Raising a lower bound a few operators at a time: 7 electrons in 5 orbitals of Cl···H···SiH₃ with H1 1.39 Å from Cl and 1.86 Å from Si

The reacting complex Cl···H···SiH₃, with H1 1.39 Å from Cl and 1.86 Å from Si, in a straight line. Its heavy atoms lie along y. We keep 7 electrons in 5 localized ROHF/cc-pVDZ orbitals of the doublet, and freeze the other 28. Filled in the mean field: 1 = σ(H1–Cl), 2 = px(Cl), 3 = pz(Cl). Half filled: 4 = py(Cl) − sp(Si). Empty: 5 = σ*(Cl–H1–Si).

Let a_p and b_p remove an up and a down electron from orbital p, and E_pq = a_p†a_q + b_p†b_q. Then H = Σ h_pq E_pq + ½ Σ (pq|rs) (E_pq E_rs − δ_qr E_ps) is defined by these rounded integrals, with h_pq = h_qp and (pq|rs) = (qp|rs) = (rs|pq). Any others are set to zero. That can drop small repulsion integrals. With that and the rounding, this H is only a model of the active space. Energies are in millihartree.
h11 = −3266, h22 = −2926, h33 = −2926, h44 = −2013, h55 = −2156, h14 = −323, h15 = −39, h45 = −498
(11|11) = 595, (11|22) = 414, (11|33) = 414, (11|44) = 350, (11|55) = 504, (22|22) = 521, (22|33) = 464, (22|44) = 256, (22|55) = 342, (33|33) = 521, (33|44) = 256, (33|55) = 342, (44|44) = 380, (44|55) = 359, (55|55) = 494
(12|12) = 26, (13|13) = 26, (14|14) = 64, (15|15) = 115, (23|23) = 29, (24|24) = 7, (25|25) = 13, (34|34) = 7, (35|35) = 13, (45|45) = 65
(11|14) = 49, (11|15) = −70, (11|45) = 95, (22|14) = 84, (22|15) = 48, (22|45) = 93, (33|14) = 84, (33|15) = 48, (33|45) = 93, (44|14) = −40, (44|15) = −34, (44|45) = −15, (55|14) = −2, (55|15) = −101, (55|45) = 60
(12|24) = 12, (12|25) = 15, (13|34) = 12, (13|35) = 15, (14|15) = 48, (14|45) = 40, (15|45) = −3, (24|25) = 9, (34|35) = 9

E₀ is the lowest energy of this finite-basis H for 7 electrons with total spin 1/2. ⟨H⟩ is linear in the moments γ_pq = ⟨E_pq⟩ and Γ(pq|rs) = ⟨E_pq E_rs⟩ − δ_qr γ_ps, the spin-free one- and two-electron reduced density matrices (RDMs). As H is real, we can take the state to be real, with γ_pq = γ_qp and Γ(pq|rs) = Γ(rs|pq) = Γ(qp|sr). Minimizing ⟨H⟩ over all values of the moments that meet a chosen set of necessary conditions is a semidefinite program, and gives a lower bound (the variational 2-RDM method, or bootstrap).

Our operators are the excitations E_pq, the triplet excitations M_pq = √6 b_p†a_q, the singlet pairs S_pq = b_q a_p + b_p a_q, the triplet pairs T_pq = √6 a_q a_p, the hole pairs S† and T†, and c_p = √2 a_p and c†. The square roots only clear fractions. Averaging a state over all directions of its spin leaves γ and Γ unchanged, so we always do so, for trial states too. Then γ and Γ determine the averages of our operators' products. Normal ordering gives
⟨E_pq†E_rs⟩ = δ_pr γ_qs + Γ(qp|rs)
⟨M_pq†M_rs⟩ = 3δ_pr γ_qs − Γ(qp|rs) − 2Γ(qs|rp)
⟨S_pq†S_rs⟩ = Γ(pr|qs) + Γ(ps|qr)
For holes, add 2δ_pq w_rs + 2δ_rs w_pq − δ_ps w_rq − δ_rq w_ps to each Γ(pq|rs), where w = δ − γ.

The N-representability conditions that we impose are:
- Sum rules, two for the number of electrons and one for the total spin: Σ γ_pp = 7, Σ_r Γ(pq|rr) = 6γ_pq and Σ Γ(pq|qp) = −12.
- Box bounds: 0 ≤ γ_pp ≤ 2, 0 ≤ Γ(pp|qq) ≤ 4, and any other γ is within ±1 and Γ within ±2.
- ⟨A†A⟩ ≥ 0 for each single operator A above.
- The square O†O has ⟨O†O⟩ ≥ 0 for every real combination O of the operators in a chosen basis, so that their moment matrix ⟨A†B⟩ is positive semidefinite. It has a block for each type of operator, and the constant 1 counts as type E. Complete blocks give the P (S, T), Q (S†, T†) and G (E, M) conditions.

This H is small enough to diagonalize, so we do that first. To make a trial state, we take the main kets of the exact lowest state, and optimize and round their amplitudes. This trial state, which we don't normalize, gives an upper bound. In its kets, pq creates the singlet pair a_p†b_q† + a_q†b_p†, pp creates a_p†b_p†, and a lone p creates a_p†.
ψ = 200|11 22 33 4⟩ − 15|22 33 55 4⟩ + 11|22 33 45 1⟩ + 8|22 33 44 5⟩ + 5|15 22 33 4⟩ + 3|22 33 44 1⟩ − 2|11 22 55 4⟩ − 2|11 33 55 4⟩
Its energy is U ≈ −11973.864, and its correlation energy, counted from its first ket, is 13.9. The orbitals hold 1.98, 2.00, 2.00, 1.00 and 0.02 electrons. By the gap we mean U minus the lower bound, and by a gain or loss a rise or fall of the lower bound. We also solve with complete blocks beforehand, and use that bound and E₀ to judge our progress and decide when to stop.

We start with the operators that come nearest to annihilating ψ, those whose ⟨A†A⟩ in ψ is under 0.7 times its average over all states with this number and spin:
Block E: all but the constant, E11, E22, E33, E41, E42, E43, E51, E52, E53 and E54
Block M: all but M41, M42, M43, M44, M51, M52, M53 and M54
Block S: S15, S25, S35, S44, S45, S55
Block S†: all but S45† and S55†
Block T: T15, T25, T35, T45
Block T†: all but T45†
Block c: c5
Block c†: c1†, c2†, c3†
The bound is then −12679.

At each step we look for single operators or small groups that would rule out the current minimizer, and shortlist them, mainly by cheap estimates that use ψ. We try each candidate by solving again, and keep the one that raises the bound most per operator. Those that we show or work through are picked afterwards: the winner, and a sample that favours large gains and violations. Choices are made before rounding, and ties or very near ties are broken arbitrarily. Gains, losses and computed bounds follow from the rounded gaps, so a very small gain or loss shows as zero. Moments, matrix entries, weights and other diagnostics are each rounded from unrounded values, so they can disagree in the last digits, or show as zero when small. Numbers are computed in floating point unless they are called proved. Proved bounds are rounded outwards, and the windows between them come from the printed numbers, as do percentages. By the minimizer we mean the optimal moments, taken near their analytic centre if they aren't unique.

The dual solution is a certificate: it writes ⟨H⟩ as the bound plus nonnegative terms, such as weighted squares. A term's slack is its value in ψ, so the slacks add up to the gap and show where the bound, or ψ, falls short. In a tight certificate, an operator's square can therefore have a large weight only if the operator nearly annihilates ψ. A certificate's split into squares isn't unique, so squares that we quote in different places can come from different splits.

Step 1. The gap is 705. We try 31 candidates, and show 13.
Terms with most slack, taking at most one from each block: 115(2 + Γ(15|15)) has 213; 96(2 + Γ(14|15)) has 188.
(a) The minimizer has Γ(24|25) = −2 (0.00 in ψ; coefficient 18 in ⟨H⟩, counting every term with this moment) and Γ(34|35) = −2 (0.00 in ψ; coefficient 18 in ⟨H⟩). For A = S45†, B = S22† and C = S33†,
⟨A†A⟩ = 2 − γ44 − γ55 + Γ(44|55) + Γ(45|54) = 1.00
⟨A†B⟩ = 2Γ(24|25) = −4, ⟨B†B⟩ = 4 − 4γ22 + 2Γ(22|22) = 0
⟨A†C⟩ = 2Γ(34|35) = −4, ⟨B†C⟩ = 2Γ(23|23) = 0, ⟨C†C⟩ = 4 − 4γ33 + 2Γ(33|33) = 0
So O = A + 0.8B + 0.8C has ⟨O†O⟩ = −12, against 1.0 in ψ.
Adding S45† would constrain Γ(14|15), Γ(14|45), Γ(24|25) and Γ(34|35), whose box-bound terms have slack 188 + 153 + 36 + 36 = 413. It gains 415.
(b) The minimizer has Γ(14|15) = −2 (−0.04 in ψ; coefficient 96 in ⟨H⟩), γ11 = 2.00, γ55 = 0.00, Γ(11|44) = 2.00, Γ(11|55) = 0.00, Γ(14|41) = −1.00 and Γ(15|51) = 0.00. For O = M15 − 0.8 M41,
⟨O†O⟩ = [3γ55 − 2Γ(11|55) − Γ(15|51)] + 0.64[3γ11 − 2Γ(11|44) − Γ(14|41)] + 4.8Γ(14|15) = 0.00 + 1.92 − 9.60 = −7.68, against 1.8 in ψ.
Adding M41 would constrain Γ(14|15) and Γ(14|45), whose box-bound terms have slack 188 + 153 = 341. It gains 251.
(c) The minimizer has Γ(14|45) = −2 (−0.09 in ψ; coefficient 80 in ⟨H⟩), γ15 = −0.05 and Γ(45|54) = 0.00. For O = E45 + 0.8 E41,
⟨O†O⟩ = [γ55 + Γ(45|54)] + 0.64[γ11 + Γ(14|41)] + 1.6[γ15 + Γ(14|45)] = 0.00 + 0.64 − 3.28 = −2.64, against 0.51 in ψ.
Adding E41 would constrain Γ(14|15) and Γ(14|45), whose box-bound terms have slack 188 + 153 = 341. It gains 337.
Gains from other candidates: E43 → 35; E51 → 403; M43 → 36; M44 → 156; M51 → 411; M52 → 61; S11 → 399; S11 and S33 → 460; S14 → 164; T14 → 100.
We keep S45†, which puts a singlet pair into py(Cl) − sp(Si) and σ*(Cl–H1–Si). To see why S14† and S45† go together, note that S14†|22 33 45 1⟩ = −S45†|11 22 33 4⟩ and S14†|15 22 33 4⟩ = −S45†|11 22 33 4⟩. In ψ, |22 33 45 1⟩, |15 22 33 4⟩ and |11 22 33 4⟩ have amplitudes 11, 5 and 200, so they cancel in S14† + 0.08 S45†. Its square averages to 0.0046 in ψ, against 0.012 for S14† alone. The new certificate has S45† in the square of S14† + 0.6 S11† + 0.19 S45† + 0.11 S22† + …, with weight 216, and its cross terms with S45† supply all of the coefficient 96 of Γ(14|15) in ⟨H⟩.

Step 2. The gap is 289.6. We try 26 candidates, and show 9.
(a) The minimizer has Γ(15|45) = 2 (0.00 in ψ; coefficient −6 in ⟨H⟩), γ11 = 1.99, γ55 = 0.01, Γ(15|51) = 0.00 and Γ(45|54) = −0.01. For O = E45 − 0.6 E51,
⟨O†O⟩ = [γ55 + Γ(45|54)] + 0.36[γ11 + Γ(15|51)] − 1.2Γ(15|45) = 0.00 + 0.72 − 2.40 = −1.68, against 0.72 in ψ.
Adding E51 would constrain Γ(15|15) and Γ(15|45), whose box-bound terms have slack 213 + 12 = 225. It gains 220.6.
(b) The minimizer has Γ(11|55) = 0.01 and Γ(44|55) = 0.02. For O = M45 + 0.6 M51,
⟨O†O⟩ = [3γ55 − 2Γ(44|55) − Γ(45|54)] + 0.36[3γ11 − 2Γ(11|55) − Γ(15|51)] − 3.6Γ(15|45) = 0.00 + 2.14 − 7.20 = −5.06, against 2.2 in ψ.
Adding M51 would constrain Γ(15|15) and Γ(15|45), whose box-bound terms have slack 213 + 12 = 225. It gains 224.1.
(c) The minimizer has Γ(25|25) = −2 (−0.02 in ψ; coefficient 13 in ⟨H⟩), Γ(35|35) = −2 (−0.02 in ψ; coefficient 13 in ⟨H⟩), γ22 = 1.99, γ33 = 1.99, Γ(22|22) = 1.98, Γ(23|23) = 0.00, Γ(33|33) = 1.98 and Γ(55|55) = 0.01. For O = S22† + S33† + S55†,
⟨O†O⟩ = [4 − 4γ22 + 2Γ(22|22)] + [4 − 4γ33 + 2Γ(33|33)] + [4 − 4γ55 + 2Γ(55|55)] + 4Γ(23|23) + 4Γ(25|25) + 4Γ(35|35) = 0.00 + 0.00 + 3.98 + 0.00 − 8.00 − 8.00 = −12.02, against 3.8 in ψ.
Adding S55† would constrain Γ(15|15), Γ(25|25), Γ(35|35) and Γ(15|45), whose box-bound terms have slack 213 + 26 + 26 + 12 = 277. It gains 279.9.
Gains from other candidates: E53 → 25.6; E54 → 12.3; M53 → 25.6; M54 → 14.4; S11 → 211.0; S11, S14 and S33 → 251.6.
We keep S55†, which puts a singlet pair into σ*(Cl–H1–Si). Note that S11†|22 33 55 4⟩ = S55†|11 22 33 4⟩. These kets have amplitudes −15 and 200 in ψ, so they cancel in S11† + 0.075 S55†. Its square averages to 0.0063 in ψ, against 0.029 for S11† alone. The new certificate has S55† in the square of S11† − 0.33 S15† + 0.13 S55† + 0.11 S22† + …, with weight 223, and its cross terms with S55† supply all of the coefficient 115 of Γ(15|15) in ⟨H⟩.

In tables, O combines the new operators, and perhaps some already in the basis, so that its square has a negative average at the minimizer.

Step 3. The gap is 9.67. We try 23 candidates, and show 9.
Slack in each block or other part of the certificate, leaving out any that rounds to zero: E 2.3, M 0.8, S 0.3, S† 5.4, T† 0.9.
Terms with most slack: the square of S14† − 0.64 S11† + 0.52 S15† − 0.14 S44† + … with weight 135 has 3.4; the square of E45 + 0.23 E55 − 0.07 E15 + … with weight 149 has 2.3.
The minimizer has Γ(45|54) = −0.024 (−0.005 in ψ; coefficient 65 in ⟨H⟩) and Γ(44|55) = 0.037 (0.019 in ψ). For A = E45, B = E44, C = E55 and D = E11,
⟨A†A⟩ = γ55 + Γ(45|54) = 0.002
⟨A†B⟩ = γ45 + Γ(44|45) = 0.012, ⟨B†B⟩ = γ44 + Γ(44|44) = 1.018
⟨A†C⟩ = Γ(45|55) = −0.007, ⟨B†C⟩ = Γ(44|55) = 0.037, ⟨C†C⟩ = γ55 + Γ(55|55) = 0.034
⟨A†D⟩ = Γ(11|45) = 0.006, ⟨B†D⟩ = Γ(11|44) = 1.966, ⟨C†D⟩ = Γ(11|55) = 0.009, ⟨D†D⟩ = γ11 + Γ(11|11) = 3.93
So O = A − 0.6B + 0.6C + 0.3D has ⟨O†O⟩ = −0.016, against 0.011 in ψ.
Adding E11 gains 0.64.
Other candidates:
add | O | ⟨O†O⟩ | in ψ | gain
1 | E45 − 0.7 E44 + 0.4 E55 + 0.65 | −0.012 | 0.016 | 0.66
E22 | E45 − 0.8 E44 + 0.4 E22 + 0.4 E55 | −0.015 | 0.013 | 0.63
E41 | E45 + 0.2 E41 | −0.054 | 0.017 | 4.34
M44 | M11 − 0.9 M15 + 0.1 M44 | −0.030 | 0.044 | 1.36
M44, M51 | M15 − 0.1 M44 − 0.1 M51 | −0.049 | 0.016 | 5.34
M51 | M15 − 0.3 M55 − 0.12 M51 | −0.014 | 0.027 | 0.91
S11 | S55 + 0.1 S11 | −0.035 | 0.0033 | 1.81
T45† | T14† + 0.1 T45† | −0.032 | 0.030 | 1.51
We keep E41, which moves an electron from σ(H1–Cl) to py(Cl) − sp(Si). Note that E45|22 33 45 1⟩ = −2 E41|11 22 33 4⟩ and E45|15 22 33 4⟩ = E41|11 22 33 4⟩. In ψ, |22 33 45 1⟩, |15 22 33 4⟩ and |11 22 33 4⟩ have amplitudes 11, 5 and 200, so they cancel in E45 + 0.085 E41. Its square averages to 0.0048 in ψ, against 0.013 for E45 alone. The new certificate has E41 in the square of E45 + 0.26 E15 + 0.17 E55 + 0.12 E41 + …, with weight 143, and its cross terms with E41 supply 35 of the coefficient 80 of Γ(14|45) in ⟨H⟩.

Step 4. The gap is 5.33. We try 19 candidates, and show 9.
(a) The minimizer has Γ(44|55) = 0.035 (0.019 in ψ) and γ45 = 0.012 (0.004 in ψ; coefficient −996 in ⟨H⟩). For A = E44, B = E45, C = E22 and D = E55,
⟨A†A⟩ = γ44 + Γ(44|44) = 1.0161
⟨A†B⟩ = γ45 + Γ(44|45) = 0.0241, ⟨B†B⟩ = γ55 + Γ(45|54) = 0.015
⟨A†C⟩ = Γ(22|44) = 2.0068, ⟨B†C⟩ = Γ(22|45) = 0.024, ⟨C†C⟩ = γ22 + Γ(22|22) = 3.995
⟨A†D⟩ = Γ(44|55) = 0.0351, ⟨B†D⟩ = Γ(45|55) = −0.003, ⟨C†D⟩ = Γ(22|55) = 0.044, ⟨D†D⟩ = γ55 + Γ(55|55) = 0.024
So O = A − 0.7B − 0.5C − 0.5D has ⟨O†O⟩ = −0.011, against 0.010 in ψ.
Adding E22 gains 0.60.
(b) The minimizer has Γ(15|15) = −0.20 (−0.15 in ψ; coefficient 115 in ⟨H⟩), Γ(55|55) = 0.001 (0.012 in ψ) and Γ(11|11) = 1.98. For O = S55 + 0.1 S11,
⟨O†O⟩ = 2Γ(55|55) + 0.02Γ(11|11) + 0.4Γ(15|15) = 0.002 + 0.040 − 0.080 = −0.038, against 0.0033 in ψ.
Adding S11 gains 1.50.
Gains from other candidates: E11 → 0.68; E33 → 0.60; E51 → 1.21; M44 and M51 → 2.11; M51 → 0.79; S14 → 0.10; T45† → 0.03.
We keep S11, which takes a singlet pair from σ(H1–Cl). Note that S55|22 33 55 4⟩ = S11|11 22 33 4⟩. These kets have amplitudes −15 and 200 in ψ, so they cancel in S55 + 0.075 S11. Its square averages to 0.00079 in ψ, against 0.023 for S55 alone. The new certificate has S11 in the square of S55 − 0.46 S15 + 0.25 S45 + 0.1 S11 + …, with weight 47, and its cross terms with S11 supply 18 of the coefficient 115 of Γ(15|15) in ⟨H⟩.

Step 5. The gap is 3.83. We try 22 candidates, and show 13.
Slack by part: single operators 0.01, E 0.93, M 0.96, S 0.31, S† 1.60, T† 0.02.
(a) The minimizer has Γ(15|15) = −0.183 (−0.148 in ψ; coefficient 115 in ⟨H⟩) and Γ(11|55) = 0.009 (0.005 in ψ). For A = M15, B = M51, C = M44 and D = M41,
⟨A†A⟩ = 3γ55 − 2Γ(11|55) − Γ(15|51) = 0.054
⟨A†B⟩ = −3Γ(15|15) = 0.549, ⟨B†B⟩ = 3γ11 − 2Γ(11|55) − Γ(15|51) = 5.93
⟨A†C⟩ = −2Γ(14|45) − Γ(15|44) = 0.229, ⟨B†C⟩ = −2Γ(14|45) − Γ(15|44) = 0.23, ⟨C†C⟩ = 3γ44 − 3Γ(44|44) = 2.98
⟨A†D⟩ = −3Γ(14|15) = 0.10, ⟨B†D⟩ = −2Γ(11|45) − Γ(14|51) = −0.03, ⟨C†D⟩ = 3γ14 − 3Γ(14|44) = 0.00, ⟨D†D⟩ = 3γ11 − 2Γ(11|44) − Γ(14|41) = 2.96
So O = A − 0.1B − 0.07C − 0.04D has ⟨O†O⟩ = −0.014, against 0.0054 in ψ.
Adding M41, M44 and M51 gains 1.46, and separately they gain 0.13, 0.03 and 0.13.
(b) The minimizer has Γ(44|45) = 0.008 (0.004 in ψ; coefficient −30 in ⟨H⟩) and Γ(14|45) = −0.115 (−0.086 in ψ; coefficient 80 in ⟨H⟩). For A = S45, B = S44 and C = S14,
⟨A†A⟩ = Γ(44|55) + Γ(45|54) = 0.0164
⟨A†B⟩ = 2Γ(44|45) = 0.0165, ⟨B†B⟩ = 2Γ(44|44) = 0.021
⟨A†C⟩ = Γ(14|45) + Γ(15|44) = −0.114, ⟨B†C⟩ = 2Γ(14|44) = −0.057, ⟨C†C⟩ = Γ(11|44) + Γ(14|41) = 1.00
So O = A − 0.5B + 0.1C has ⟨O†O⟩ = −0.0020, against 0.0035 in ψ.
Adding S14 gains 0.30.
Gains from other candidates: the constant → 0.29; E22 → 0.27; E33 → 0.27; E51 → 0.11; E51 and E54 → 0.21; E53 → 0.03; E54 → 0.03; M44 and M51 → 0.71; M44, M51 and M54 → 0.75; S22 → 0.05; S33 → 0.05.
We keep M41, M44 and M51. Note that M15|22 33 55 4⟩ = −M51|11 22 33 4⟩. These kets have amplitudes −15 and 200 in ψ, so they cancel in M15 − 0.075 M51. Its square averages to 0.014 in ψ, against 0.047 for M15 alone. The new certificate has M51 in the square of M15 + 0.15 M55 − 0.15 M45 − 0.08 M51 + …, with weight 194, and its cross terms with M51 supply 96 of the coefficient 115 of Γ(15|15) in ⟨H⟩.

Step 6. The gap is 2.367. We try 17 candidates, and show 9.
Slack by part: E 0.34, M 1.02, S 0.12, S† 0.59, T† 0.30.
(a) The minimizer has γ45 = 0.015 (0.004 in ψ; coefficient −996 in ⟨H⟩) and Γ(44|45) = 0.008 (0.004 in ψ; coefficient −30 in ⟨H⟩). For A = E45, B = E44, C = E11 and D = E41,
⟨A†A⟩ = γ55 + Γ(45|54) = 0.0130
⟨A†B⟩ = γ45 + Γ(44|45) = 0.0228, ⟨B†B⟩ = γ44 + Γ(44|44) = 1.017
⟨A†C⟩ = Γ(11|45) = 0.0221, ⟨B†C⟩ = Γ(11|44) = 1.989, ⟨C†C⟩ = γ11 + Γ(11|11) = 3.956
⟨A†D⟩ = γ15 + Γ(14|45) = −0.110, ⟨B†D⟩ = γ14 + Γ(14|44) = −0.011, ⟨C†D⟩ = Γ(11|14) = −0.003, ⟨D†D⟩ = γ11 + Γ(14|41) = 0.99
So O = A − 0.5B + 0.23C + 0.1D has ⟨O†O⟩ = −0.0047, against 0.0049 in ψ.
Adding E11 gains 0.615.
(b) The minimizer has Γ(15|33) = −0.019 (−0.008 in ψ; coefficient 96 in ⟨H⟩) and Γ(33|55) = 0.039 (0.035 in ψ). For A = M35, B = M31 and C = M53,
⟨A†A⟩ = 3γ55 − 2Γ(33|55) − Γ(35|53) = 0.002863
⟨A†B⟩ = 3γ15 − Γ(13|35) − 2Γ(15|33) = 0.002740, ⟨B†B⟩ = 3γ11 − 2Γ(11|33) − Γ(13|31) = 0.00688
⟨A†C⟩ = −3Γ(35|35) = 0.1045, ⟨B†C⟩ = −3Γ(13|53) = 0.0007, ⟨C†C⟩ = 3γ33 − 2Γ(33|55) − Γ(35|53) = 5.93
So O = A − 0.4B − 0.018C has ⟨O†O⟩ = −0.000059, against 0.00048 in ψ.
Adding M53 gains 0.012.
Gains from other candidates: the constant → 0.482; E33 → 0.324; E54 → 0.039; M52 → 0.012; M54 → 0.021; S14 → 0.412; T45† → 0.018.
We keep E11, which counts the electrons in σ(H1–Cl). The sum E11 + E55 counts the electrons in σ(H1–Cl) and σ*(Cl–H1–Si) together, and that number fluctuates much less than its parts: its variance is 0.0026 in ψ, against 0.033 for E11 alone. The new certificate has E11 in the square of E45 − 0.71 E44 + 0.35 E11 + 0.28 E55 + …, with weight 77, and its cross terms with E11 supply 54 of the coefficient 190 of Γ(11|45) in ⟨H⟩.

With 8 operators added, the bound is −11975.616 and the gap is 1.752. We stop here, because little is left to gain in this way.

Gains from completing one block: E → 0.126; M → 0.165; S → 0.172; T → 0.000; T† → 0.000.
Completing every block, which gives all of P, Q and G, would leave a gap of 1.408. Adding the T1 and T2 conditions as well, ⟨O†O + OO†⟩ ≥ 0 for every cubic O, would leave 0.175.

Every eigenstate is also stationary, with ⟨[H, E_pq]⟩ = 0, which is linear in the same moments.
This is what the most violated of these conditions would have gained at step 3, where the gap was 9.67 and our choice gained 4.34:
condition | value at the minimizer | gain
⟨[H, E14]⟩ = 0 | −10 | 0.15
⟨[H, E15]⟩ = 0 | 57 | 1.07
⟨[H, E45]⟩ = 0 | 2.0 | 0.01
Imposing them for all p and q gains 1.21 at that step, 0.012 with the final basis, and 0.000 with complete blocks.

The sum-of-squares certificate for the conditions that we chose, rounded to rational numbers and verified in exact arithmetic, proves E₀ ≥ −11975.616. These are some of its main squares:
weight | operator | slack
252 | S15† + 0.36 S14† − 0.1 S44† − 0.06 S11† + … | 0.07
207 | M15 + 0.21 M14 + 0.18 M55 − 0.1 M45 + … | 0.55
81 | S15 + 0.47 S44 + 0.32 S55 − 0.27 S45 + … | 0.07
77 | E45 − 0.71 E44 + 0.35 E11 + 0.28 E55 + … | 0.10
66 | S14† + 0.58 S11† + 0.15 S45† + 0.03 S55† + … | 0.32
26 | S44† + 0.44 S11† + 0.06 S45† + 0.04 S55† | 0.02
Since S15† puts an electron into the nearly full σ(H1–Cl), it nearly annihilates ψ, and its square averages to only 0.0018 there.

With the trial state, we have proved −11975.616 ≤ E₀ ≤ −11973.863, a window of 1.753, or 13% of ψ's correlation energy. Our earlier diagonalization gave E₀ ≈ −11974.032, so the lower bound is off by 1.584 and the upper by 0.169.